⁹Li in Elliott's model with spin–orbit coupling: Casimir bounds

⁹Li is modelled as one proton and four neutrons in the p shell, a finite basis of three oscillator orbitals, outside ⁴He. In MeV,
H = −0.1 Q·Q − 0.5 Σl·s,
where Q = Σ √(16π/5) r²Y₂ is Elliott's quadrupole operator within the shell (oscillator length 1), and Σl·s is the spin–orbit coupling. Bound the ground-state energy E.

Bounds are rounded outwards (lower ones down, upper ones up). Gaps come from the printed numbers.

E is at least the sum of the terms' separate minima, which group theory bounds. Q·Q = 4C − 3L(L + 1) ≤ 4C, with the SU(3) Casimir C = λ² + μ² + λμ + 3λ + 3μ. The orbital symmetry is a Young diagram of 5 boxes, with at most four columns (for the four spin–isospin states), the first two holding at least 4. Its greatest C comes from giving its rows to orbitals (n_z, n_x, n_y) in an extreme order, with λ = Σ(n_z − n_x) and μ = Σ(n_x − n_y). For [3 2],
3·(1,0,0) + 2·(0,1,0) = (3, 2, 0), so (λ, μ) = (1, 2) and C = 16.
The three diagrams are:
diagram | quanta | (λ, μ) | C | −0.4 C
[3 2] | (3, 2, 0) | (1, 2) | 16 | −6.4
[3 1 1] | 3·(1,0,0) + (0,1,0) + (0,0,1) = (3, 1, 1) | (2, 0) | 10 | −4
[2 2 1] | 2·(1,0,0) + 2·(0,1,0) + (0,0,1) = (2, 2, 1) | (0, 1) | 4 | −1.6

Next, l·s is 1/2 in p3/2 and −1 in p1/2. Filling in that order with protons and with neutrons, Σl·s ≤ [1·(1/2)] + [4·(1/2)] = 5/2. Together, E ≥ −6.4 − 0.5·(5/2) = −7.65 MeV.

The density-matrix conditions DQG (⟨O†O⟩ ≥ 0 for O quadratic in the nucleon operators) and T1, T2 (⟨O†O + OO†⟩ ≥ 0 for cubic O), averaged over isospin with ⟨T²⟩ ≥ 15/4, treat the terms together. The caps Q·Q ≤ 64 and Σl·s ≤ 5/2 can be added to them. Gaps to the best upper bound are shares of the quadrupole energy's cap, 6.4 MeV, and the relaxations' means are uncertified.
method | bound | gap | ⟨Q·Q⟩ | ⟨Σl·s⟩ | time
separate minima | ≥ −7.65 | 23% | – | – | –
DQG | ≥ −8.80 | 41% | 82.63 | 1.07 | 30 ms
DQG, caps | ≥ −7.51 | 21% | 64.00 | 2.21 | 30 ms
DQG, T1, T2 | ≥ −8.05 | 30% | 76.68 | 0.75 | 80 ms
DQG, T1, T2, caps | ≥ −7.37 | 19% | 64.00 | 1.94 | 70 ms
Hartree–Fock | ≤ −5.00 | – | 44.25 | 1.17 | 50 ms
diagonalization | ≤ −6.15 | – | 56.31 | 1.06 | 7 ms

The DQG optimum exceeds Q·Q's cap by 18.63. Adding one cap alone raises its bound to −7.51 for Q·Q, and the other changes nothing to these digits. With T1 and T2, the optimum exceeds Q·Q's cap by 12.68. Bounding only the mean of T² admits states of lower isospin, for which these caps needn't hold. In the best trial state, the terms fall short of their caps by 0.1·(64 − 56.31) ≈ 0.77 MeV (Q·Q) and 0.5·(2.5 − 1.06) ≈ 0.72 MeV (Σl·s). In all, −7.37 ≤ E ≤ −6.15 MeV, with the lower bound from the row for DQG, T1, T2 and caps, whose own certificate isn't printed. Any other diagram raises the separate minima by at least 2.4, and E is at most 1.5 above them, so the ground state has weight at least 1 − 1.5/2.4 ≥ 0.37 in [3 2].